He₂³⁺ along a magnetic field of 4.7e9 T

Nuclei of charges 2 and 2 are fixed on the z axis at −0.1 and 0.1, at distances r₁ and r₂ from the electron. In atomic units the nonrelativistic electron has H = ½(p + A)² − 10000 − 2/r₁ − 2/r₂, with A = 10000(−y, x, 0), so B = 20000, and the lowest Landau level is at 0. In the 3D continuum, enclose E, the second level with L_z = 0.

Bounds, including those on constants and percentages, are rounded outwards (lower ones down, upper ones up), as are the least and greatest depths. Gaps and percentages come from the printed numbers.

The Landau level n costs 20000n. Let Vₙ(z) be the attraction's element between levels 0 and n. A unit charge at the origin has V₀ = 100·g, with ζ = 100·|z| and g = √π exp(ζ²) erfc ζ. That peaks at √(10000π) ≤ 178, where (Vₙ/V₀)² = 1/4, 9/64 and 25/256 for n = 1, 2, 3, and falls as 1/|z| − 0.00005/|z|³. On n ≥ 1, a computed matrix norm gives 1/r ≤ 1.61n√B, so the attraction uses at most 4·1.61/√20000 ≤ 0.046 of those levels' cost. Completing the square on them puts E between the second levels of the 1D wells V₀ (of all the nuclei) and
  W = V₀ + Y/0.954,  Y = Σ Vₙχₙ over all n ≥ 1.
Freezing z gives χₙ = Vₙ/(20000n), and Schur's test allows the smoothed χₙ = (20000n + ½p_z²)⁻¹Vₙ. The table's Y is summed from unrounded Vₙ.
z | axial attraction | V₀ | V₁ | V₂ | frozen Y | smoothed Y
0 | 40.0 | 39.8 | 0.194 | 0.0028 | 1.9e-6 | 1.9e-6
0.1 | ∞ | 364 | 177 | 130 | 2.8 | 1.4
0.1025 | 810 | 283 | 104 | 64 | 0.71 | 0.58
0.105 | 410 | 228 | 63.7 | 33 | 0.24 | 0.26
0.11 | 210 | 161 | 27.4 | 10 | 0.040 | 0.057
0.12 | 109 | 99.6 | 7.42 | 1.4 | 0.0028 | 0.0044
0.15 | 48.0 | 47.2 | 0.723 | 0.037 | 2.6e-5 | 3.0e-5
0.3 | 15.0 | 15.0 | 0.0140 | 4.7e-5 | 9.8e-9 | 9.8e-9

The nodes of u″ = −q²u, q² = 2(depth + ε), count the levels below ε. Take ε = −58.9 with the frozen W's greatest depth in each step, and ε = −16.3 with V₀'s least. Start from u(0) = 0, by symmetry, and carry q and u′/u unrounded.
z | greatest | q | final u′/u | least | q | final u′/u
0 to 0.07 | 75.3 | 5.73 | 13.5 | 39.8 | 6.86 | 13.2
0.07 to 0.086 | 131 | 12.0 | 9.17 | 75 | 10.8 | 9.30
0.086 to 0.094 | 212 | 17.5 | 6.24 | 130 | 15.1 | 6.95
0.094 to 0.099 | 330 | 23.3 | 3.41 | 211 | 19.7 | 4.83
0.099 to 0.103 | 368 | 24.9 | 0.919 | 270 | 22.5 | 2.74
0.103 to 0.109 | 272 | 20.6 | −1.64 | 171 | 17.6 | 0.861
0.109 to 0.117 | 172 | 15.0 | −3.51 | 112 | 13.8 | −0.672
0.117 to 0.13 | 113 | 10.4 | −5.16 | 72 | 10.6 | −2.15
0.13 to 0.16 | 72.3 | 5.18 | −7.07 | 40.5 | 6.96 | −3.87
0.16 to 0.21 | 40.7 | 6.03i | −8.08 | 24.5 | 4.05 | −5.86
Beyond 0.21 the depths 24.7 and 0 add a node if u′/u < −8.27 and −5.71. With 0 and 1 nodes in z > 0, −58.9 ≤ E ≤ −16.3.

With fine steps, and χ₁ to χ_N smoothed and used in the trial f(z)(|0⟩ + Σχₙ|n⟩):
N | lower | upper | gap/binding | seconds
0 | −35.874 | −35.793 | 0.23% | 0.7
1 | −35.861 | −35.831 | 0.084% | 0.6
3 | −35.858 | −35.842 | 0.045% | 0.6
10 | −35.8557 | −35.8463 | 0.026% | 0.6
40 | −35.8554 | −35.8471 | 0.023% | 0.6
Relative gaps use the electron's binding energy at the best upper bound, 35.8471, or about 975 eV. The adiabatic approximation, which keeps V₀ alone, has its level between −35.7982 and −35.7937. So the fine steps account for a gap of at most 0.013%, and that approximation misses between 0.13% and 0.18% of the binding.

The adiabatic state has ⟨V₀⟩ ≈ 78.9 and √⟨z²⟩ ≈ 0.176 (uncertified), and rms distance from the axis √(2/20000) ≈ 0.0100.

At spacing R the nuclei repel with 4/R:
R | E from | to | total from | to
0.05 | −9.080 | −9.078 | 70.920 | 70.922
0.1 | −14.931 | −14.926 | 25.069 | 25.074
0.15 | −26.004 | −25.996 | 0.662 | 0.671
0.2 | −35.856 | −35.847 | −15.856 | −15.847
0.3 | −46.076 | −46.066 | −32.743 | −32.732
0.4 | −49.426 | −49.416 | −39.426 | −39.416
0.8 | −49.948 | −49.939 | −44.948 | −44.939
These points don't bracket a minimum. A lone He⁺ with L_z = 0 has its lowest level between −47.497 and −47.490, below every total here.